Three-index conditions on a few orbitals: PS⁺, (10e, 8o)

The bond length is set to 1.83 Å. H is the Coulomb Hamiltonian of 10 electrons in the 8 natural orbitals of a ¹A₁ CASSCF/cc-pVDZ solution, with 10 inner orbitals (6 a₁, 2 b₁, 2 b₂) kept full. This finite model is defined by its integrals in double precision, and its lower bounds say nothing about the continuum.

Orbitals (C2v labels; main atomic weights):
1 (a₁): mainly s (σ); S 3s 77%, P 3s 18%
2 (a₁): σ on P; P 3s 67%, S 3s 11%
3 (a₁): σ; S 3p 58%, P 3p 37%
4 (b₁), 5 (b₂): π; S 3p 63%, P 3p 35%
6 (b₁), 7 (b₂): π*; P 3p 61%, S 3p 35%
8 (a₁): σ*; P 3p 41%, S 3p 32%

The determinant Φ with occupations |22222000⟩ lies at −737.9713 hartree. E is H's lowest singlet eigenvalue, in millihartree (mEh) from there, and −E will be called the correlation energy. On which orbitals must T1 and T2′ be imposed to mend the DQG lower bound?

Energy bounds are rounded outwards (lower ones down, upper ones up). The gaps and percentages that follow come from the printed numbers.

⟨H⟩ is linear in the one- and two-electron density matrices (the moments), so its minimum under conditions that every state obeys is a lower bound, here certified in interval arithmetic. The minimizing moments are called the optimum. With annihilators a, occupations n = a†a and their total N, ⟨B†B⟩ ≥ 0 for any linear combination B of monomials aa (D), a†a† (Q) or a†a (G). For aaa (T1) or a†aa (T2), the three-electron terms cancel in ⟨B†B + BB†⟩ ≥ 0. T2′ is ⟨B†B + CC†⟩ ≥ 0, where C is of type a†aa and B adds single annihilators to it. The moments are spin-invariant, and obey the sum rules ⟨X(N − 10)⟩ = ⟨XS_z⟩ = 0 for X = 1 or a†a.

Full CI (328 ¹A₁ functions) gives a state Ψ with the leading weights |22222000⟩ 0.907, |22211110⟩ 0.021, |22202200⟩ 0.018, |22220020⟩ 0.018, |22112101⟩ 0.0079, |22121011⟩ 0.0079 and occupations 1.995, 1.985, 1.974, 1.925, 1.925, 0.083, 0.083, 0.030. Ψ proves E ≤ −102.103 and is numerically exact, so a lower bound's gap to that is its own slack. DQG gives E ≥ −111.86 in 0.09 s, a gap of 9.757 mEh, or 9.6% of the correlation energy.

Restricted to k orbitals, T1 and T2′ are matrices with one row for each operator, or k(2k² − k + 1) spin-adapted rows. The DQG optimum, with (uncertified) occupations 1.991, 1.978, 1.967, 1.915, 1.915, 0.100, 0.100, 0.035, violates them by over 10⁻⁵ on 6 of the 28 pairs, 41 of the 56 triples and 69 of the 70 quadruples of orbitals. An eigenvalue is the least value of a condition's mean square over B with coefficients of norm 1. Each line below adds the conditions on one of the most violated sets to DQG, or on all sets of a size at once, as separate matrices.
orbitals | rows | lowest eigenvalue | E ≥ | DQG gap closed
{4,7} | 14 | −0.0027 | −111.85 | 0.1%
{5,6} | 14 | −0.0027 | −111.85 | 0.1%
{2,4,7} | 48 | −0.0076 | −111.59 | 2.8%
{2,5,6} | 48 | −0.0076 | −111.59 | 2.8%
{2,4,5} | 48 | −0.0036 | −111.71 | 1.5%
{2,4,6,7} | 116 | −0.0079 | −111.58 | 2.9%
{2,5,6,7} | 116 | −0.0079 | −111.58 | 2.9%
{2,4,5,6} | 116 | −0.0078 | −111.47 | 4.0%
{2,4,5,7} | 116 | −0.0078 | −111.47 | 4.0%
all pairs | 392 | – | −111.70 | 1.6%
all triples | 2688 | – | −110.65 | 12%
all quadruples | 8120 | – | −109.52 | 24%

Now grow the best of those quadruples, 2 [σ on P], 4, 5 [π] and 7 [π*], by adding each time the orbital that exposes the lowest eigenvalue. The DQG optimum violates T1 on the set. Take B₁ = a₅↑a₂↓a₂↑ and B₂ = a₇↓a₇↑a₅↑ (braces are anticommutators).
rounded mean of | Ψ | DQG
{B₁†, B₁} = n₂↑n₂↓n₅↑ + (1−n₂↑)(1−n₂↓)(1−n₅↑) = 1 − n₂↑ − n₂↓ − n₅↑ + n₂↑n₂↓ + n₂↑n₅↑ + n₂↓n₅↑ | 0.9553 | 0.9562
{B₂†, B₂} = n₅↑n₇↑n₇↓ + (1−n₅↑)(1−n₇↑)(1−n₇↓) | 0.0048 | 0.0029
{B₁†, B₂} = [n₅↑ + (1−n₅↑)]a†₂↑a†₂↓a₇↓a₇↑ = a†₂↑a†₂↓a₇↓a₇↑ | −0.0545 | −0.0664
In the last column the cross term's size exceeds the Cauchy–Schwarz limit √(0.9562×0.0029) = 0.0527. For B = B₁ + 11B₂, ⟨B†B + BB†⟩ = 0.9562 + 121×0.0029 − 22×0.0664 = −0.1537, against 0.3371 in Ψ.
The DQG optimum violates T2′ on the set. Take B₁ = a†₄↓a₇↓a₂↑ and B₂ = a†₄↑a₇↑a₂↑.
rounded mean of | Ψ | DQG
{B₁†, B₁} = n₂↑(1−n₄↓)n₇↓ + (1−n₂↑)n₄↓(1−n₇↓) = n₄↓ − n₂↑n₄↓ + n₂↑n₇↓ − n₄↓n₇↓ | 0.0101 | 0.0035
{B₂†, B₂} = n₂↑(1−n₄↑)n₇↑ + (1−n₂↑)n₄↑(1−n₇↑) | 0.0100 | 0.0035
{B₁†, B₂} = −[n₂↑ + (1−n₂↑)]a†₄↑a†₇↓a₇↑a₄↓ = −a†₄↑a†₇↓a₇↑a₄↓ | −0.0036 | −0.0068
In the last column the cross term's size exceeds the Cauchy–Schwarz limit √(0.0035×0.0035) = 0.0035. For B = B₁ + B₂, ⟨B†B + BB†⟩ = 0.0035 + 0.0035 − 2×0.0068 = −0.0066, against 0.0129 in Ψ. With 116 rows on {2,4,5,7} (0.1 s), E ≥ −111.47: 4.0% of the DQG gap is closed.

Adding orbital 1, 3, 6 or 8 would expose an eigenvalue of −0.00095, −0.0013, −0.0087 or −0.0038, so 6 [π*] is next. The previous optimum violates T1 on the enlarged set. Take B₁ = a₆↑a₂↓a₂↑ and B₂ = a₆↑a₄↓a₄↑.
rounded mean of | Ψ | optimum
{B₁†, B₁} = n₂↑n₂↓n₆↑ + (1−n₂↑)(1−n₂↓)(1−n₆↑) = 1 − n₂↑ − n₂↓ − n₆↑ + n₂↑n₂↓ + n₂↑n₆↑ + n₂↓n₆↑ | 0.0414 | 0.0436
{B₂†, B₂} = n₄↑n₄↓n₆↑ + (1−n₄↑)(1−n₄↓)(1−n₆↑) | 0.0048 | 0.0011
{B₁†, B₂} = [n₆↑ + (1−n₆↑)]a†₂↑a†₂↓a₄↓a₄↑ = a†₂↑a†₂↓a₄↓a₄↑ | 0.0088 | 0.0104
In the last column the cross term's size exceeds the Cauchy–Schwarz limit √(0.0436×0.0011) = 0.0069. For B = B₁ − 3B₂, ⟨B†B + BB†⟩ = 0.0436 + 9×0.0011 − 6×0.0104 = −0.0089, against 0.0318 in Ψ.
The previous optimum violates T2′ on the enlarged set. Take B₁ = a†₇↓a₆↓a₆↑ and B₂ = a†₅↓a₆↓a₄↑.
rounded mean of | Ψ | optimum
{B₁†, B₁} = n₆↑n₆↓(1−n₇↓) + (1−n₆↑)(1−n₆↓)n₇↓ = n₇↓ + n₆↑n₆↓ − n₆↑n₇↓ − n₆↓n₇↓ | 0.0502 | 0.0552
{B₂†, B₂} = n₄↑(1−n₅↓)n₆↓ + (1−n₄↑)n₅↓(1−n₆↓) | 0.0099 | 0.0053
{B₁†, B₂} = [n₆↓ + (1−n₆↓)]a†₅↓a†₆↑a₇↓a₄↑ = a†₅↓a†₆↑a₇↓a₄↑ | 0.0168 | 0.0195
In the last column the cross term's size exceeds the Cauchy–Schwarz limit √(0.0552×0.0053) = 0.0171. For B = B₁ − 3B₂, ⟨B†B + BB†⟩ = 0.0552 + 9×0.0053 − 6×0.0195 = −0.0141, against 0.0385 in Ψ. With 230 rows on {2,4,5,6,7} (0.2 s), E ≥ −110.72: 12% of the DQG gap is closed.

Adding orbital 1, 3 or 8 would expose an eigenvalue of −0.0016, −0.0014 or −0.0028, so 8 [σ*] is next. The previous optimum violates T2′ on the enlarged set. For B = a†₂↓a₈↓a₂↑, {B†, B} = n₂↑(1−n₂↓)n₈↓ + (1−n₂↑)n₂↓(1−n₈↓) = n₂↓ − n₂↑n₂↓ + n₂↑n₈↓ − n₂↓n₈↓ has the mean 0.0003 in Ψ, but −0.0005 in that optimum. With 402 rows on {2,4,5,6,7,8} (0.3 s), E ≥ −110.37: 15% of the DQG gap is closed.

Adding orbital 1 or 3 would expose an eigenvalue of −0.0025 or −0.0050, so 3 [σ] is next. The previous optimum violates T1 on the enlarged set. Take B₁ = a₈↑a₂↓a₂↑ and B₂ = a₈↑a₃↓a₃↑.
rounded mean of | Ψ | optimum
{B₁†, B₁} = n₂↑n₂↓n₈↑ + (1−n₂↑)(1−n₂↓)(1−n₈↑) = 1 − n₂↑ − n₂↓ − n₈↑ + n₂↑n₂↓ + n₂↑n₈↑ + n₂↓n₈↑ | 0.02047 | 0.02141
{B₂†, B₂} = n₃↑n₃↓n₈↑ + (1−n₃↑)(1−n₃↓)(1−n₈↑) | 0.00294 | 0.00097
{B₁†, B₂} = [n₈↑ + (1−n₈↑)]a†₂↑a†₂↓a₃↓a₃↑ = a†₂↑a†₂↓a₃↓a₃↑ | 0.00297 | 0.00480
In the last column the cross term's size exceeds the Cauchy–Schwarz limit √(0.02141×0.00097) = 0.00456. For B = B₁ − 4B₂, ⟨B†B + BB†⟩ = 0.02141 + 16×0.00097 − 8×0.00480 = −0.00147, against 0.04375 in Ψ.
The previous optimum violates T2′ on the enlarged set. Take B₁ = a†₈↓a₆↑a₃↑ and B₂ = a†₆↓a₈↑a₃↑.
rounded mean of | Ψ | optimum
{B₁†, B₁} = n₃↑n₆↑(1−n₈↓) + (1−n₃↑)(1−n₆↑)n₈↓ = n₈↓ + n₃↑n₆↑ − n₃↑n₈↓ − n₆↑n₈↓ | 0.0378 | 0.0449
{B₂†, B₂} = n₃↑(1−n₆↓)n₈↑ + (1−n₃↑)n₆↓(1−n₈↑) | 0.0025 | 0.0003
{B₁†, B₂} = −[n₃↑ + (1−n₃↑)]a†₆↑a†₆↓a₈↓a₈↑ = −a†₆↑a†₆↓a₈↓a₈↑ | −0.0049 | −0.0061
In the last column the cross term's size exceeds the Cauchy–Schwarz limit √(0.0449×0.0003) = 0.0037. For B = B₁ + 5B₂, ⟨B†B + BB†⟩ = 0.0449 + 25×0.0003 − 10×0.0061 = −0.0086, against 0.0513 in Ψ. With 644 rows on {2,3,4,5,6,7,8} (0.6 s), E ≥ −108.16: 38% of the DQG gap is closed.

Orbital 1 [mainly s (σ)] comes last. With 968 rows on {1,2,3,4,5,6,7,8} (1.3 s), E ≥ −102.926: 92% of the DQG gap is closed, and 0.823 mEh (0.81% of the correlation energy) is left.

Leaving one orbital out loses part of the full gain, from DQG to T1 and T2′ on all orbitals:
orbital | occupation in Ψ | E ≥ | share of the full gain lost
1 [mainly s (σ)] | 1.995 | −108.16 | 59%
2 [σ on P] | 1.985 | −108.19 | 59%
3 [σ] | 1.974 | −108.87 | 67%
4 [π] | 1.925 | −107.99 | 57%
5 [π] | 1.925 | −107.99 | 57%
6 [π*] | 0.083 | −107.98 | 57%
7 [π*] | 0.083 | −107.98 | 57%
8 [σ*] | 0.030 | −109.01 | 68%